Three protons in the 0h11/2 shell with J = 0 and J = 2 pairing: bounds on the lowest I = 11/2 level

Three protons occupy one j = 11/2 orbit, a finite basis of 12 states, as in the simplest model of ¹⁴⁹Ho on a ¹⁴⁶Gd core. In MeV,
H = −n₀ − 0.25 n₂,
where n_J counts the pairs of angular momentum J = 0, 2, …, 10. Bound E, the lowest of the two levels with total spin I = 11/2.

After allowing for any numerical error, bounds are rounded outwards (lower ones down, upper ones up). Gaps and percentages come from the printed numbers.

⟨H⟩ depends only on the mean n_J ≥ 0, so minimizing it under any conditions that every state obeys bounds E from below. There are 3·2/2 = 3 pairs, so E ≥ 3·(−1) = −3. Written as a sum over pairs, I² fixes X = 6 n₂ + 20 n₄ + 42 n₆ + 72 n₈ + 110 n₁₀ at I(I + 1) + 3·1·j(j + 1) = 143/4 + 429/4 = 143. These sum rules give −1.700, at n₀ = 17/10 and n₁₀ = 13/10.

The square of the rank-k multipole operator (k = 2, …, 11) can't be negative. Recoupled into pairs, it is G_k = 3 + 2 Σ R_k(J) n_J ≥ 0, with R_k(J) = −12{11/2 11/2 J; 11/2 11/2 k} (a 6j symbol). With v particles unpaired (the seniority), the quasi-spin Casimir gives n₀ = (3 − v)(11 − v)/24. The levels divide into 1 with v = 1 and 1 with v = 3, so n₀ ≤ 5/6.

Of these 11 inequalities the minimum violates six. Each step imposes the violated one that raises the bound most. Only the closest runners-up are named, and bounds come from the unrounded minima.
1. Imposing n₀ ≤ 5/6 gives E ≥ −1.063, at n₀ = 5/6, n₂ = 11/12 and n₁₀ = 5/4. In its place, G₃ (which was −1.5) would give −1.322, G₅ (which was −1.3) would give −1.402 and G₁₁ (which was −0.40) would give −1.500.
2. G₃ = 3 − (6006 n₀ + 3198 n₂ − 1058 n₄ − 2730 n₆ + 294 n₈ + 2574 n₁₀)/3003 is −5/7 there. Imposing G₃ ≥ 0 gives E ≥ −1.002, at n₀ = 5/6, n₂ ≈ 0.671, n₆ ≈ 0.376 and n₁₀ ≈ 1.12.
Now all 11 hold. The linear program's multipliers give a certificate, in which no term after the first is negative in this sector. Using Σ n_J = 3,
H = −897/896 + (121/1248) n₄ + (57/2912) n₈ + (21/32) (5/6 − n₀) + (11/128) G₃ + (1/448) (X − 143) ≥ −897/896.
Leaving out one group at a time, the linear program falls to −1.274 without seniority and to −1.063 without the odd-rank G_k, and can spare the even-rank G_k.

Trial states in this sector bound E from above. The one of seniority 1, with n_J ≈ 0.83, 0.17, 0.30, 0.43, 0.57, 0.70, gives E ≤ −0.874. One of greatest G₂, with n_J ≈ 0.67, 0.03, 1.01, 0.26, 0.04, 0.99, gives E ≤ −0.677. The best I = 11/2 vector in 10 determinants (5 ms), with n_J ≈ 0.83, 0.19, 0.23, 0.44, 0.66, 0.65, gives E ≤ −0.877. The best vector's excess of 0.125 MeV over −1.002 comes from the certificate's terms (multiplier times value in the unrounded state), led by (11/128)·1.01 for G₃ (69%), (121/1248)·0.233 for n₄ (18%) and (57/2912)·0.657 for n₈ (10%). The other 3% is rounding and smaller terms.

For O of the form a†a†a† (T1) or a†a†a (T2), the three-body terms of O†O + OO† ≥ 0 cancel, which leaves 28 matrix conditions on the n_J, of size ≤ 6. Step 2 violates eight, above all T2 at rank 5/2. That one implies −83 n₀ + n₂ + 204 n₄ + 75 n₆ + 134 n₈ − 23 n₁₀ ≥ 0, where step 2 has −66, and this cut alone gives −0.990. With all 28, a minimum (uncertified) has n_J ≈ 0.83, 0.53, 0.00, 0.25, 0.63, 0.77.
conditions | E ≥ | gap | time
sum rules | −1.700 | 106% | <1 ms
linear program | −1.002 | 16% | <1 ms
+ T1 | −1.002 | 16% | 10 ms
+ T2 | −0.966 | 11% | 30 ms
Gaps to the upper bound are shares of the 0.775 MeV of binding below −0.102, the mean energy of all states. So −0.966 ≤ E ≤ −0.877 MeV, with the lower bound from the T2 row, whose own certificate isn't printed.

Nearby spins have these numbers of levels, two lower bounds and upper bound.
I | levels | linear program | + T1, T2 | E ≤
3/2 | 1 | −0.53 | −0.43 | 0.01
5/2 | 1 | −0.52 | −0.42 | 0.01
7/2 | 1 | −0.50 | −0.41 | −0.22
9/2 | 2 | −0.48 | −0.40 | −0.35
11/2 | 2 | −1.01 | −0.97 | −0.87
13/2 | 1 | −0.42 | −0.36 | −0.16
15/2 | 2 | −0.39 | −0.32 | −0.23
17/2 | 1 | −0.35 | −0.29 | 0.01
The ground state lies at or below −0.87. Run on all 12 possible spins, listed or not, the linear program proves that it has I = 11/2, the least bound among the rest being −0.53 at I = 3/2.